Free energy of the face-cubic ferromagnet on the edge-decorated honeycomb lattice

The infinite edge-decorated honeycomb lattice has sites A to E in each cell (x,y). The bonds are A–B, A–C, A–E(0,−1), B–D(−1,0), C–D, D–E and their translates, where a bare letter means cell 0. Each site has a unit vector along one of the axes X, Y, Z or their opposites x, y, z, and cᵢⱼ is the scalar product of two of them. The Boltzmann weight has a factor 6^cᵢⱼ for each bond. Z sums these weights on a box of N sites with free boundaries. Bound p = lim (ln Z)/N, which is −βf per site.

Bounds are rounded outwards (lower ones down, upper ones up), and the gaps between them come from the printed numbers.

Give the states X, Y, Z, x, y, z independent probabilities (1/114, 55/57, 1/114, 1/114, 0, 1/114) on A and D; (1/36, 575/648, 1/36, 1/36, 1/648, 1/36) on B, C and E. By Gibbs–Bogoliubov, p is at least any state's entropy plus its mean log weight, here 0.38879 + 1.02567 ln 6, so p ≥ 2.2265.

Order the sites by y, then x, then letter, and write the weight as a product of one factor W per site, which depends on that site and on a few earlier ones, its shield. Summing over the last site turns its W into a number R(shield), and so on backwards, so each site multiplies Z by between min R and max R. Moving a positive factor from some sites in one W to their translates in another leaves p unchanged, and can make R more even. Each site is numbered 0, and its shield 1, 2, … is the first k of its list, but always includes those before the semicolon, with which it interacts.
A: E(0,−1); D(−1,0), E(1,−1), E(−1,0), E(2,−1)
B: A, D(−1,0);
C: A; E(1,−1), E(−1,0), E(2,−1), E(−2,0)
D: C; E(1,−1), E(−1,0), E(2,−1), E(−2,0)
E: D; E(−1,0), E(2,−1), E(1,−1), E(−2,0)
Shield states are listed up to rotations and reflections of all the spins together.

With nothing moved, only the sites that interact with site 0 matter.
A: W = 6^c₀₁, and R = 6 + 4 + 1/6 = 61/6 always.
B: W = 6^(c₀₁ + c₀₂), so R(XX) = 36 + 4 + 1/36 = 1441/36, R(XY) = 2×6 + 2 + 2×1/6 = 43/3, R(Xx) = 6.
C: W = 6^c₀₁, and R = 6 + 4 + 1/6 = 61/6 always.
D: W = 6^c₀₁, and R = 6 + 4 + 1/6 = 61/6 always.
E: W = 6^c₀₁, and R = 6 + 4 + 1/6 = 61/6 always.
Hence 61/6 × 6 × 61/6 × 61/6 × 61/6 ≤ e^(5p) ≤ 61/6 × 1441/36 × 61/6 × 61/6 × 61/6, and 2.213 ≤ p ≤ 2.594.

At k = 2, move factors from 1,2 of A to 2,0 of D; 1,2 of B to 0,2 of A and 1,2 of D to 0,2 of C.
A: W = 6^c₀₁ · (3/5)^c₁₂ · (5/2)^c₀₂, so R(XX) = 9 + 4×3/5 + 1/25 = 286/25, R(XY) = 6 + 5/2 + 2 + 1/6 + 2/5 = 166/15, R(Xx) = 4 + 4×5/3 + 25/36 = 409/36.
B: W = 6^(c₀₁ + c₀₂) · (2/5)^c₁₂, so R(XX) = 72/5 + 4×2/5 + 1/90 = 1441/90, R(XY) = 2×6 + 2 + 2×1/6 = 43/3, R(Xx) = 6×5/2 = 15.
C: W = 6^c₀₁ · (4/3)^c₀₂, so R(XX) = 8 + 4 + 1/8 = 97/8, R(XY) = 6 + 4/3 + 2 + 1/6 + 3/4 = 41/4, R(Xx) = 9/2 + 4 + 2/9 = 157/18.
D: W = 6^c₀₁ · (5/3)^c₀₂ · (3/4)^c₁₂, so R(XX) = 15/2 + 4×3/4 + 3/40 = 423/40, R(XY) = 6 + 5/3 + 2 + 1/6 + 3/5 = 313/30, R(Xx) = 24/5 + 4×4/3 + 10/27 = 1418/135.
E: W = 6^c₀₁, and R = 6 + 4 + 1/6 = 61/6 always.
Hence 166/15 × 43/3 × 157/18 × 313/30 × 61/6 ≤ e^(5p) ≤ 286/25 × 1441/90 × 97/8 × 423/40 × 61/6, and 2.379 ≤ p ≤ 2.477.

At k = 3, move factors from 1,2 of A to 2,0 of D; 1,3 of A to 2,0 of E; 1,2 of B to 0,2 of A; 1,2 of C to 0,3 of A; 1,2 of D to 0,2 of C and 1,2 of E to 0,3 of D.
A: W = 6^c₀₁ · (7/12)^c₁₂ · (23/25)^c₁₃ · (18/7)^c₀₂ · (37/31)^c₀₃, so R(XXX) = 9.883 + 4×0.537 + 0.029 = 12.06, R(XXY) = 11.39, R(XXx) = 8.196 + 4×0.634 + 0.049 ≈ 10.78, R(XYX) = 11.28, R(XYY) = 11.56, R(XYZ) = 11.16, R(XYx) = 11.07, R(XYy) = 10.79, R(XxX) = 11.27, R(XxY) = 11.65, R(Xxx) = 12.05.
B: W = 6^(c₀₁ + c₀₂) · (7/18)^c₁₂, so R(XX) = 14.00 + 4×0.39 + 0.01 = 15.57, R(XY) = 2×6.000 + 2 + 2×0.167 ≈ 14.33, R(Xx) = 6×2.571 ≈ 15.43.
C: W = 6^c₀₁ · (31/37)^c₁₂ · (15/11)^c₀₂, so R(XXX) = R(XXY) = R(XXx) = 6.855 + 4×0.838 + 0.102 ≈ 10.31, R(XxX) = R(XxY) = R(Xxx) = 5.252 + 4×1.194 + 0.271 ≈ 10.30, and otherwise R = 10.26.
D: W = 6^c₀₁ · (12/7)^c₀₂ · (11/15)^c₁₂ · (21/20)^c₀₃, so R(XXX) = 7.920 + 4×0.733 + 0.068 = 10.92, R(XXY) = 10.55, R(XXx) = 10.19, R(XYX) = 10.76, R(XYY) = 10.52, R(XYZ) = 10.47, R(XYx) = 5.714 + 1.714 + 2 + 0.175 + 0.583 ≈ 10.19, R(XYy) = 10.41, R(XxX) = 10.84, R(XxY) = 10.62, R(Xxx) = 10.41.
E: W = 6^c₀₁ · (25/23)^c₀₂ · (20/21)^c₁₂, so R(XXX) = R(XXY) = R(XXx) = 6.211 + 4×0.952 + 0.146 ≈ 10.17, R(XxX) = R(XxY) = R(Xxx) = 5.80 + 4×1.05 + 0.19 = 10.19, and otherwise R = 10.17.
Hence, rounding outwards, 10.78 × 14.33 × 10.26 × 10.18 × 10.16 ≤ e^(5p) ≤ 12.06 × 15.57 × 10.31 × 10.93 × 10.19, and 2.401 ≤ p ≤ 2.457.

Next, arbitrary moved factors are optimized for each side separately, the lower one by a local search. The upper bound is then the Markov entropy decomposition, which replaces the entropy per site by that of a site given its shield. Gaps are relative to Δ = p − 1.7918, the gain over uniformly random states, which is 0.634 at the midpoint of the best bounds.
k | shield states | p ≥ | p ≤ | gap/Δ | time
1 | 7 | 2.322 | 2.594 | 43% | 0.2 s
2 | 15 | 2.394 | 2.463 | 11% | 0.2 s
3 | 47 | 2.414 | 2.438 | 3.8% | 0.5 s
4 | 195 | 2.4223 | 2.4286 | 0.99% | 2 s
5 | 947 | 2.4242 | 2.4266 | 0.38% | 1 s

The Bethe approximation, 2.4246, is not excluded by the bounds. At k = 4, the upper bound is 2.594 with nothing moved, no better with one-site factors, 2.4293 with pairs and 2.4286 with triples, as with all factors.

The local distribution that attains the k = 5 upper bound has, uncertified, ⟨cᵢⱼ⟩ = 0.583, against 0.855 in the product state. With the weight 6^(cᵢⱼ) changed to w^(cᵢⱼ), w = 60/11 gives p ≤ 2.3616 and w = 33/5 gives p ≤ 2.4951. As p is convex in ln w, with slope (6/5)⟨cᵢⱼ⟩, chords to p ≥ 2.4242 prove 0.547 ≤ ⟨cᵢⱼ⟩ ≤ 0.620, averaged over bonds. For the entropy s = p − (6/5)⟨cᵢⱼ⟩ ln(6) that means 1.09 ≤ s ≤ 1.26, out of ln 6 = 1.792.